Stability against breakup of a biexciton with hole mass 1 and electron masses 5 and 2

Four point charges move in continuous three-dimensional space, with H = Σ pᵢ²/2mᵢ + Σᵢ<ⱼ qᵢqⱼ/rᵢⱼ and ħ = 1. Particles 1 to 4 have charges −1, −1, +1, +1 and masses 5, 2, 1, 1. E is the bottom of the spectrum, at zero total momentum, with identical particles symmetric in space. Labels such as 13 name groups of particles. Is there a bound state, and by how much?

All bounds are rounded outwards (lower ones down, upper ones up), with T and the required −V rounded up. Percentages come from the printed numbers and, except the first trial function's, are rounded down.

By the HVZ theorem the continuum starts at the lowest breakup into two fragments. A trial energy proves binding only against lower bounds on those. A fragment with no attraction counts as 0, and a pair with attraction −g/r and ν = 1/mᵢ + 1/mⱼ has −g²/(2ν). Triples are bounded below by a verified local energy (Barta) or by their pairs. Upper bounds come from Gaussians or from their own breakups. Rounded outwards:
13, 14: g = 1, ν = 1.2, energy [−0.41667, −0.41666]
23, 24: g = 1, ν = 1.5, energy [−0.33334, −0.33333]
123, 124: [−0.42161, −0.41783], at least 0.27% below its pair 13
134: [−0.43894, −0.43649], at least 4.7% below its pair 13
234: [−0.35044, −0.34837], at least 4.5% below its pair 23

The breakups, up to symmetry, are:
fragments | their charges | energy
13 + 24 | 0, 0 | [−0.75001, −0.74999]
134 + 2 | +1, −1 | [−0.43894, −0.43649]
123 + 4 | −1, +1 | [−0.42161, −0.41783]
234 + 1 | +1, −1 | [−0.35044, −0.34837]
12 + 34 | −2, +2 | 0
The lowest is 13 + 24.

A first trial function is exp(−Σ aᵢⱼrᵢⱼ²), with a₁₃ = a₁₄ = 0.087, a₂₃ = a₂₄ = 0.052 and the rest zero. Its kinetic energy is (3/2)Σaν ≈ (3/2)(2 × 0.087 × 1.2 + 2 × 0.052 × 1.5) ≈ 0.547. Each ⟨1/r⟩ is √(8/(πΩ)), where Ω is the pair's resistance in a network of conductances aᵢⱼ: Ω₁₂ = 15.36, Ω₁₃ = Ω₁₄ = 9.344, Ω₂₃ = Ω₂₄ = 13.21, Ω₃₄ = 14.39. The potential energy is 0.4072 − 2 × 0.5220 − 2 × 0.4391 + 0.4207 ≈ −1.094. The total, about −0.547, is 27% short of −0.75001.

Sums of such Gaussians, symmetrized and with every aᵢⱼ locally optimized as a random search adds terms, under a growing cap on their widths, give in ball arithmetic the upper bounds U. Margins are relative, and rounded down.
Gaussians | U | margin below −0.75001 | seconds
1 | −0.639 | −14.9% | 0.03
3 | −0.734 | −2.14% | 0.09
8 | −0.770 | 2.66% | 0.3
20 | −0.78138 | 4.18% | 1
60 | −0.78377 | 4.50% | 2.7
200 | −0.78397 | 4.52% | 11

U first passes −0.75001 with eight Gaussians. The system is bound, by at least 0.0339. A separate comparison with the clamped-nuclei curve of H₂ gives E ≥ −0.8816, so the binding energy is at most 0.132.

In the last trial state (⟨1/r⟩ is rounded so as to raise the energy, and ⟨r⟩ is uncertified):
pairs | qᵢqⱼ | ⟨1/r⟩ | ⟨r⟩ | ⟨r⟩ of the pair alone
12 | +1 | 0.36430 | 3.47 | –
13, 14 | −1 | 0.62037 | 2.63 | 1.80
23, 24 | −1 | 0.51937 | 2.96 | 2.25
34 | +1 | 0.34725 | 3.79 | –
Its potential energy is thus V ≤ −1.5679, and its kinetic energy is found to be T ≤ 0.39806/m₁ + 0.24860/m₂ + 0.29004/m₃ + 0.29004/m₄. For other masses the same state, best dilated, gives E ≤ −V²/(4T). That proves binding if it's below each breakup whose fragments don't have opposite charges, since a 1/r tail binds any that do. For example:
change | T | E ≤ | those breakups ≥ | verdict
m₁ × 0.8 | 0.80390 | −0.7644 | −0.7334 (13 + 24) | bound
m₁ × 1.25 | 0.76807 | −0.8001 | −0.7644 (13 + 24) | bound
m₂ × 0.8 | 0.81507 | −0.7540 | −0.7244 (13 + 24) | bound
m₂ × 1.25 | 0.75914 | −0.8095 | −0.7739 (13 + 24) | bound
m₃ × 0.8 | 0.85651 | −0.7175 | −0.7024 (14 + 23) | bound
m₃ × 1.25 | 0.72599 | −0.8465 | −0.8334 (13 + 24) | bound
m₃ and m₄ × 0.8 | 0.92902 | −0.6615 | −0.6306 (13 + 24) | bound
m₃ and m₄ × 1.25 | 0.66798 | −0.9200 | −0.8847 (13 + 24) | bound
At the original masses it's enough that −V ≥ 1.5337 > √(4 × 0.78400 × 0.75001). The repulsions add up to at most 0.7116 and can only raise thresholds, so they could all be 4.8% stronger.

Suppose that only one level of the trial state's symmetry lay below ρ = −0.75001, which isn't proved. With the state's variance of 0.0121 and ρ − U ≥ 0.0339, Temple's inequality would give E ≥ −0.7839765 − 0.0121/0.0339 ≥ −1.141, no better than −0.8816. A further calculation, which weights the residual by the inverse kinetic energy (Lehmann and Goerisch), would give −0.784377. Without the hypothesis, this shows only that some level lies between that value and ρ.